19 strictly correlated electrons in a dome-shaped dot with an exponential core

In the continuous plane, 19 electrons have a density ρ that is the sum of a part ∝ exp(−2r), holding 1, and a part ∝ (1 − r²/16) for r < 4, holding 18. Pairs at distance d repel with w = 1/d. V is the least mean repulsion of any plan, a joint distribution of the 19 positions with density ρ.

Bounds on V are rounded outwards (lower ones down, upper ones up), and percentages come from the printed numbers unless stated otherwise.

A first bound uses only ∫r²ρ = 1·1.5 + 18·(16/3) = 97.5. As Σ_{i<j} d² = 19Σ|r_i|² − |Σr_i|², the mean d² of the 171 pairs is at most (1/9)·97.5 ≈ 10.83, and since w is falling and convex in d², V is at least 171 times w at that d²: V ≥ 51.9.

Upper bounds. The mean number N(r) within r is 1, 2, … at r = 0.558, 0.827, 1.05, 1.24, 1.42, 1.58, 1.74, 1.89, 2.03, 2.17, 2.32, 2.46, 2.61, 2.75, 2.91, 3.08, 3.27, 3.50. Cut ρ into 1900 thin annuli of equal weight, deal them into 100 equally likely configurations, optimize each one's angles and rotate it at random. Placing electrons at N(r) = t, 1 + t, 2 + t, … for 0 < t < 1 gives V ≤ 69.849, the zigzag t, 2 − t, 2 + t, 4 − t, 4 + t, … gives 69.762, and annealing the deal gives 69.684 (10 s).

Lower bounds. Suppose w ≥ g = u(r) + u(r′) + Σ_{l≤L} K_l(r, r′) cos lθ at all radii and mutual angles θ, where each kernel K_l is positive semidefinite. Summed over all pairs and self-pairs, its term is a sum of squared multipole moments, which average at least those of ρ (zero for l > 0). So V ≥ 18∫ρu + ½∬ρρK₀ − ½Σ∫ρK_l(r, r). A semidefinite program finds g in 20 radial splines, and interval arithmetic checks it everywhere, lowering it slightly where needed. Gaps to the best plan are relative to its repulsion:
L | unknowns | V ≥ | gap | time | g at r = r′ = 2.1
0 | 210 | 46.482 | 33% | 4 s | 0.238
1 | 420 | 59.884 | 14% | 7 s | 0.336 + 0.147 cos θ
2 | 630 | 65.190 | 6.4% | 7 s | 0.394 + 0.233 cos θ + 0.077 cos 2θ
3 | 840 | 67.612 | 3.0% | 10 s | 0.434 + 0.297 cos θ + 0.128 cos 2θ + 0.047 cos 3θ
4 | 1050 | 68.754 | 1.3% | 11 s | 0.462 + 0.339 cos θ + 0.164 cos 2θ + 0.075 cos 3θ + 0.027 cos 4θ
6 | 1470 | 69.523 | 0.23% | 16 s | 0.496 + 0.396 cos θ + 0.211 cos 2θ + 0.114 cos 3θ + 0.058 cos 4θ + 0.026 cos 5θ + 0.009 cos 6θ
8 | 1890 | 69.633 | 0.073% | 22 s | 0.508 + 0.415 cos θ + 0.228 cos 2θ + 0.129 cos 3θ + 0.070 cos 4θ + 0.036 cos 5θ + 0.016 cos 6θ + 0.006 cos 7θ + 0.001 cos 8θ
12 | 2730 | 69.635 | 0.070% | 47 s | 0.508 + 0.415 cos θ + 0.227 cos 2θ + 0.128 cos 3θ + 0.070 cos 4θ + 0.036 cos 5θ + 0.017 cos 6θ + 0.006 cos 7θ + 0.002 cos 8θ
Terms of g under 0.0005 in size are left out.

So 69.635 ≤ V ≤ 69.684. What follows is uncertified. In the best plan, multipole fluctuations account for 2% of the unrounded gap (l = 0), 8% (l = 1), 3% (l = 2), 4% (l = 3) and 2% (l = 5). The rest is any other l, w − g on the plan's pairs, and discretization.

The bound's derivative approximates the Kantorovich potential v = δV/δρ; a trap −v would balance the repulsion. The last three columns are averages over the best plan, for an electron at r and for the count within r:
r | N(r) | ρ | v − v(3.8) | r² × outward force | distance to nearest neighbour | count's variance
0.23 | 0.20 | 1.1 | 5.72 | 0.02 | 1.1 | 0.2
0.42 | 0.60 | 0.98 | 5.60 | 0.13 | 1.1 | 0.2
0.96 | 2.59 | 0.77 | 4.99 | 1.22 | 1.1 | 0.4
1.3 | 4.33 | 0.69 | 4.47 | 2.78 | 1.1 | 0.3
1.7 | 6.77 | 0.61 | 3.79 | 5.21 | 1.2 | 0.4
2 | 8.78 | 0.55 | 3.23 | 7.71 | 1.2 | 0.9
2.2 | 10.18 | 0.51 | 2.84 | 9.85 | 1.3 | 0.4
2.5 | 12.28 | 0.44 | 2.23 | 12.48 | 1.4 | 0.5
2.8 | 14.29 | 0.37 | 1.63 | 15.08 | 1.5 | 0.8
3.2 | 16.65 | 0.26 | 0.905 | 17.44 | 1.6 | 0.4
3.6 | 18.34 | 0.14 | 0.275 | 18.71 | 1.8 | 0.4
3.8 | 18.82 | 0.070 | 0 | 19.04 | 1.9 | 0.1

How closely the rounded series for g follow w at r = r′ = 2.1 (rounded and not yet lowered, they can slightly exceed it):
θ | w | L = 1 | L = 2 | L = 4 | L = 12
15° | 1.824 | 0.478 | 0.686 | 0.998 | 1.238
30° | 0.920 | 0.463 | 0.634 | 0.824 | 0.892
45° | 0.622 | 0.440 | 0.559 | 0.622 | 0.622
60° | 0.476 | 0.410 | 0.472 | 0.461 | 0.476
75° | 0.391 | 0.374 | 0.388 | 0.368 | 0.391
90° | 0.337 | 0.336 | 0.317 | 0.325 | 0.336
105° | 0.300 | 0.298 | 0.267 | 0.299 | 0.300
120° | 0.275 | 0.263 | 0.239 | 0.272 | 0.275
150° | 0.246 | 0.209 | 0.231 | 0.237 | 0.245
180° | 0.238 | 0.189 | 0.238 | 0.239 | 0.239

Each program's dual is a relaxed pair distribution. In any plan 19 + 2⟨Σ_{i<j} cos lθ⟩ is a mean square, but these distributions need to keep it nonnegative only for l ≤ L:
l | L = 1 | L = 2 | L = 4 | L = 12 | plan
1 | 0.1 | 0.2 | 0.1 | 0.1 | 0.1
2 | −314 | 0.3 | 1.1 | 0.6 | 0.4
3 | 71 | −298 | 0.8 | 3 | 3
4 | 336 | 87 | 5 | 1.8 | 1.9
5 | −64 | 46 | −246 | 1.1 | 1.3
6 | −270 | 296 | 104 | 25 | 24